Beyond T2 with three-electron density matrices: 1,2-dioxetanone (C₂H₂O₃) with C2–O2 at 1.9 Å, (8e, 7o)

The model geometry is Cs, with these bond lengths in Å: C1–O1 1.18; C1–C2 1.51; C1–O3 1.37; C2–O2 1.44; O2–O3 1.42; C2–H1, C2–H2 1.09. Angles: O2–C2–C1 86°, O1–C1–C2 140°, H1–C2–C1 116°. Dihedrals: H1–C2–C1–O3 113°, O2–C2–C1–O3 0°, O1–C1–C2–O2 180°. From there C2–O2 is set to 1.9 Å, with the other exactly given coordinates fixed. H is the Coulomb Hamiltonian of 8 electrons in the 7 natural orbitals of a ¹A′ CASSCF/6-31G solution, with 15 inner orbitals (13 a′, 2 a″) kept full. This finite model is defined by its integrals in double precision, and its lower bounds say nothing about the continuum.

Orbitals (Cs labels; main atomic weights):
1 (a″): mixed; O3 2p 69%, O2 2p 15%
2 (a′): σ(C1–C2); C2 2p 41%, C1 2p 30%
3 (a″): π(C1–O1); O1 2p 67%, C1 2p 29%
4 (a′): σ(C2–O2); O2 2p 63%, C2 2p 31%
5 (a′): σ*(C2–O2); C2 2p 53%, O2 2p 35%
6 (a″): π*(C1–O1); C1 2p 57%, O1 2p 32%
7 (a′): σ*(C1–C2); C2 2p 35%, C1 2p 24%, C1 2s 23%

The determinant Φ with occupations |2222000⟩ lies at −301.0975 hartree. E is H's lowest singlet eigenvalue, in millihartree (mEh) from there, and −E will be called the correlation energy. How much of the gap that the two-electron conditions leave do the four three-electron conditions close, and which of them matter?

Energy bounds are rounded outwards (lower ones down, upper ones up). The gaps and percentages that follow come from the printed numbers, except the last sentence's shares, which are rounded to add up to 100%.

⟨H⟩ is linear in the one- and two-electron density matrices (the moments), so its minimum under conditions that every state obeys is a lower bound, here certified in interval arithmetic. The minimizing moments are called the optimum. With annihilators a, occupations n = a†a and their total N, ⟨B†B⟩ ≥ 0 for any linear combination B of monomials aa (D), a†a† (Q) or a†a (G). For aaa (T1) or a†aa (T2), the three-electron terms cancel in ⟨B†B + BB†⟩ ≥ 0. The moments are spin-invariant, and obey the sum rules ⟨X(N − 8)⟩ = ⟨XS_z⟩ = 0 for X = 1 or a†a.

Full CI (254 ¹A′ functions) gives a state Ψ with the leading weights |2222000⟩ 0.885, |2220200⟩ 0.068, |2202020⟩ 0.030, |2022002⟩ 0.0074, |2200220⟩ 0.0023, |2121101⟩ 0.0017. Ψ proves E ≤ −114.4190 and is numerically exact, so a lower bound's gap to that is its own slack. With two-electron moments alone:
conditions | E ≥ | gap | gap over −E | seconds
DQG | −120.14 | 5.721 | 5.0% | 0.4
DQG+T1 | −116.092 | 1.673 | 1.5% | 0.8
DQG+T1+T2 | −114.5214 | 0.1024 | 0.089% | 4.5

T1 and T2 each ask only that a sum of two squares be positive. With three-electron moments as further unknowns, each square can be held positive alone: ⟨B†B⟩ ≥ 0 for B of type aaa (D3) and a†a†a† (Q3), which add up to T1, and a†aa (E3) and a†a†a (F3), which add up to T2. The sum rules, now also with X = a†a†aa, tie the 56 electron triples to the 28 pairs. The unknowns grow from 353 to 3,871, and the new conditions are matrices of these sizes, by spatial symmetry.
operators | a′ | a″
D3, Q3, spin 1/2 | 56 | 56
D3, Q3, spin 3/2 | 16 | 19
E3, F3, spin 1/2 | 172 | 171
E3, F3, spin 3/2 | 72 | 75

Each line below adds some of them to DQG+T1+T2. An eigenvalue is the least value of a condition's mean square over B with coefficients of norm 1, and the last column has those below −10⁻⁵ of the conditions left out, at the optimum found. That optimum is uncertified. Its three-electron moments do not enter ⟨H⟩ and need not be unique, so one violated inequality can sometimes be mended at no cost, even where the whole condition cannot.
added | E ≥ | gap over −E | share of the DQG+T1+T2 gap closed | seconds | eigenvalues
D3 and Q3 | −114.5206 | 0.089% | 0.8% | 79 | E3 −0.0023, F3 −0.0023
E3 | −114.4631 | 0.039% | 57% | 104 | Q3 −0.0011, F3 −0.0012
F3 | −114.4363 | 0.015% | 83% | 128 | D3 −0.00034, E3 −0.00054
E3 and F3 | −114.4247 | 0.0050% | 94% | 134 | –
all four | −114.4242 | 0.0045% | 95% | 137 | –

With D3 and Q3, the optimum violates F3, for example on orbitals 2 [σ(C1–C2)], 3 [π(C1–O1)], 4 [σ(C2–O2)], 5 [σ*(C2–O2)], 6 [π*(C1–O1)] and 7 [σ*(C1–C2)]. Take B₁ = a†₅↑a†₇↑a₂↓, B₂ = a†₄↑a†₆↑a₃↓, B₃ = a†₂↑a†₅↑a₇↓ and B₄ = a†₃↑a†₄↑a₆↓.
rounded mean of | Ψ | optimum
B₁†B₁ = n₂↓(1−n₅↑)(1−n₇↑) = n₂↓ − n₂↓n₅↑ − n₂↓n₇↑ + n₂↓n₅↑n₇↑ | 0.9161 | 0.9160
B₂†B₂ = n₃↓(1−n₄↑)(1−n₆↑) | 0.0705 | 0.0705
B₃†B₃ = (1−n₂↑)(1−n₅↑)n₇↓ | 0.0080 | 0.0081
B₄†B₄ = (1−n₃↑)(1−n₄↑)n₆↓ | 0.0024 | 0.0023
B₁†B₂ = a†₂↓a₇↑a₅↑a†₄↑a†₆↑a₃↓ = a†₂↓a†₄↑a†₆↑a₇↑a₅↑a₃↓ | 0.0001 | 0.0001
B₁†B₃ = (1−n₅↑)a†₂↑a†₂↓a₇↓a₇↑ | −0.0836 | −0.0839
B₁†B₄ = a†₂↓a₇↑a₅↑a†₃↑a†₄↑a₆↓ = −a†₂↓a†₃↑a†₄↑a₇↑a₆↓a₅↑ | −0.0004 | −0.0008
B₂†B₃ = a†₃↓a₆↑a₄↑a†₂↑a†₅↑a₇↓ = −a†₂↑a†₃↓a†₅↑a₇↓a₆↑a₄↑ | 0.0001 | −0.0001
B₂†B₄ = (1−n₄↑)a†₃↑a†₃↓a₆↓a₆↑ | −0.0128 | −0.0129
B₃†B₄ = a†₇↓a₅↑a₂↑a†₃↑a†₄↑a₆↓ = a†₃↑a†₄↑a†₇↓a₆↓a₅↑a₂↑ | 0.0000 | 0.0011
For B = B₁ − 2B₂ + 9B₃ − 11B₄, the last column gives ⟨B†B⟩ = 0.9160 + 4×0.0705 + 81×0.0081 + 121×0.0023 − 4×0.0001 − 18×0.0839 + 22×0.0008 + 36×0.0001 − 44×0.0129 − 198×0.0011 = −0.1424, against 0.0733 in Ψ. T2 lets this pass, because the optimum's ⟨BB†⟩ is about 107, which makes up for it. Imposing this 4×4 block alone gains next to nothing.

With E3, the optimum violates F3, for example on orbitals 2 [σ(C1–C2)], 3 [π(C1–O1)], 4 [σ(C2–O2)], 5 [σ*(C2–O2)] and 6 [π*(C1–O1)]. Take B₁ = a†₆↑a†₆↓a₂↓, B₂ = a†₃↑a†₃↓a₂↓ and B₃ = a†₂↑a†₄↑a₅↑.
rounded mean of | Ψ | optimum
B₁†B₁ = n₂↓(1−n₆↑)(1−n₆↓) = n₂↓ − n₂↓n₆↑ − n₂↓n₆↓ + n₂↓n₆↑n₆↓ | 0.95436 | 0.95431
B₂†B₂ = n₂↓(1−n₃↑)(1−n₃↓) | 0.03228 | 0.03229
B₃†B₃ = (1−n₂↑)(1−n₄↑)n₅↑ | 0.00091 | 0.00092
B₁†B₂ = n₂↓a†₃↑a†₃↓a₆↓a₆↑ | −0.17545 | −0.17551
B₁†B₃ = a†₂↓a₆↓a₆↑a†₂↑a†₄↑a₅↑ = −a†₂↑a†₂↓a†₄↑a₆↓a₆↑a₅↑ | 0.00095 | 0.00128
B₂†B₃ = a†₂↓a₃↓a₃↑a†₂↑a†₄↑a₅↑ = −a†₂↑a†₂↓a†₄↑a₅↑a₃↓a₃↑ | −0.00018 | −0.00090
For B = 2B₁ + 11B₂ + 6B₃, the last column gives ⟨B†B⟩ = 4×0.95431 + 121×0.03229 + 36×0.00092 − 44×0.17551 + 24×0.00128 − 132×0.00090 = −0.05307, against 0.03532 in Ψ. T2 lets this pass, because the optimum's ⟨BB†⟩ is about 34, which makes up for it. Imposing this 3×3 block alone gives E ≥ −114.4629, closing 0.5% of the gap of that rung.

With F3, the optimum violates E3, for example on orbitals 3 [π(C1–O1)], 4 [σ(C2–O2)], 6 [π*(C1–O1)] and 7 [σ*(C1–C2)]. Take B₁ = a†₄↓a₃↓a₃↑, B₂ = a†₄↓a₆↓a₆↑ and B₃ = a†₄↓a₇↓a₇↑.
rounded mean of | Ψ | optimum
B₁†B₁ = n₃↑n₃↓(1−n₄↓) = n₃↑n₃↓ − n₃↑n₃↓n₄↓ | 0.07080 | 0.07081
B₂†B₂ = (1−n₄↓)n₆↑n₆↓ | 0.00243 | 0.00243
B₃†B₃ = (1−n₄↓)n₇↑n₇↓ | 0.00075 | 0.00074
B₁†B₂ = (1−n₄↓)a†₃↑a†₃↓a₆↓a₆↑ | −0.01284 | −0.01283
B₁†B₃ = (1−n₄↓)a†₃↑a†₃↓a₇↓a₇↑ | −0.00018 | −0.00027
B₂†B₃ = (1−n₄↓)a†₆↑a†₆↓a₇↓a₇↑ | 0.00014 | 0.00043
For B = B₁ + 5B₂ − 2B₃, the last column gives ⟨B†B⟩ = 0.07081 + 25×0.00243 + 4×0.00074 − 10×0.01283 + 4×0.00027 − 20×0.00043 = −0.00130, against 0.00407 in Ψ. T2 lets this pass, because the optimum's ⟨BB†⟩ is about 24, which makes up for it. Imposing this 3×3 block alone gains next to nothing.

The optima can be compared with Ψ. In this selection, n with no arrow counts both spins.
rounded mean of | Ψ | all four | DQG+T1+T2 | DQG
n₁ | 1.997 | 1.997 | 1.997 | 1.994
n₂ | 1.978 | 1.978 | 1.978 | 1.974
n₃ | 1.934 | 1.934 | 1.934 | 1.930
n₄ | 1.853 | 1.853 | 1.853 | 1.851
n₅ | 0.147 | 0.147 | 0.147 | 0.152
n₆ | 0.070 | 0.070 | 0.070 | 0.074
n₇ | 0.021 | 0.021 | 0.021 | 0.025
a†₅↑a†₅↓a₄↓a₄↑ | −0.257 | −0.257 | −0.257 | −0.259
a†₆↑a†₆↓a₃↓a₃↑ | −0.177 | −0.177 | −0.177 | −0.181
a†₇↑a†₇↓a₂↓a₂↑ | −0.090 | −0.090 | −0.091 | −0.097

So −114.4242 ≤ E ≤ −114.4190. The three-electron conditions divide the gap by about 0.1024/0.0052 = 20, for 30 times the run time. What is left is the sum of the certificate's squares in Ψ. In the one found, before rounding, F3 holds 50%, E3 holds 44% and Q3 holds 6%.